9 repelling beads joined by 11 springs

Classical beads a to i move in three dimensions. Each of the springs ab, ah, bc, bd, cd, de, ef, ei, fg, fi, gh has the energy r²/2, and each of the 36 pairs of beads adds 1/r, r being their distance. Springs can cross. Enclose the lowest energy E₀.

Bounds are rounded outwards (lower ones down, upper ones up), the best c down, and energies in other dimensions up. Gaps come from the printed bounds.

For any w > 0, 1/r ≥ m(w) − wr²/2 with m = (3/2)w^(1/3), and equality at w = 1/r³. Giving each pair a weight w leaves Σ m(w) plus a quadratic form in the positions, with the matrix Ω = L − L(w), where L is the springs' graph Laplacian and L(w) that of the weights. So Ω ⪰ 0 proves E₀ ≥ Σ m(w).

Equal weights. The degrees are 2, 3, 2, 3, 3, 3, 2, 2, 2, and det(λ − L) = λ(λ − 3)²(λ² − 5λ + 3)(λ⁴ − 11λ³ + 40λ² − 53λ + 19). Its lowest nonzero root, 0.5617, must cover the eigenvalue 9w of L(w), so w = 0.06241 (rounded down) and E₀ ≥ 21.41.

Paths. There are 11, 11, 12, 2 pairs at graph distances D = 1, 2, 3, 4. Try w = c/D³. By Cauchy–Schwarz a pair's r² is at most D times the sum of r² along a shortest path, so it loads each spring there by c/D², shared equally among such paths. The loads, divided by c, are
de: 1 + 4/4 + 6/9 + 1/16 = 2.7292
ab fg: 1 + 3/4 + 4/9 + 1/16 = 2.2569
ah gh: 1 + 2/4 + 4/9 + 1/16 = 2.0069
bd ef: 1 + 2/4 + 4/9 + (1/2)/16 = 1.9757
cd ei: 1 + 1/4 + 2/9 + (1/2)/16 = 1.5035
bc fi: 1 + 1/4 + 1/9 + (1/2)/16 = 1.3924
Loads up to 1 keep Ω ⪰ 0, so c ≈ 0.3664. The unrounded c gives m ≈ 1.0734, 0.5367, 0.3578, 0.2683 and E₀ ≥ 22.54. Testing Ω directly allows c = 0.522, for 25.36.

Free weights. E is convex in the Gram matrix of the beads, so its minimum in 8 dimensions is easy to find, and its unrounded distances give the best w, here rounded down.
pairs | D | r | w | m
ab fg | 1 | 1.380 | 0.38 | 1.08647
ah gh | 1 | 1.297 | 0.458 | 1.15624
bc fi | 1 | 1.102 | 0.746 | 1.36041
bd ef | 1 | 1.244 | 0.519 | 1.20544
cd ei | 1 | 1.130 | 0.693 | 1.32740
de | 1 | 1.518 | 0.285 | 0.98713
ac gi | 2 | 2.482 | 0.0653 | 0.60404
ad eg | 2 | 2.324 | 0.0797 | 0.64552
ag | 2 | 2.329 | 0.0791 | 0.64390
be df | 2 | 2.499 | 0.064 | 0.60000
bh fh | 2 | 2.447 | 0.0682 | 0.61285
ce di | 2 | 2.646 | 0.0539 | 0.56661
ae dg | 3 | 2.989 | 0.0374 | 0.50163
af bg | 3 | 3.019 | 0.0363 | 0.49666
bf | 3 | 3.095 | 0.0337 | 0.48451
bi cf | 3 | 3.590 | 0.0216 | 0.41774
ch hi | 3 | 3.497 | 0.0233 | 0.42843
ci | 3 | 3.771 | 0.0186 | 0.39743
dh eh | 3 | 2.957 | 0.0386 | 0.50694
ai cg | 4 | 3.866 | 0.0173 | 0.38795
Ω has the diagonal 0.847, 1.131, 0.361, 1.229, 1.229, 1.131, 0.847, 0.824, 0.361, and exact elimination finds only the positive pivots 0.847, 0.677, 0.293, 0.292, 0.187, 0.792, 0.02, 0.0008. So E₀ ≥ 26.3216. Weights of 14 digits (<0.01 s) give 26.331599, and with the best of 150 descents in 3D,
26.331599 ≤ E₀ ≤ 26.331600.

Relative to the upper bound, the gap is 19% with equal weights, 14% with paths, 3.7% with the best c and under 0.0001% with free weights. The relaxed optimum spans 2 dimensions (numerically), with Σx² = 15.8, 11.1 along its principal axes. In a ground state the form ½ Σ Ω_ij x_i·x_j of the 14-digit weights can't exceed their gap, 1×10⁻⁶. Past its lowest 3, the eigenvalues of that Ω exceed 0.39, so the squared distances from a plane sum to at most 6×10⁻⁶. In 1D the best found is 33.333.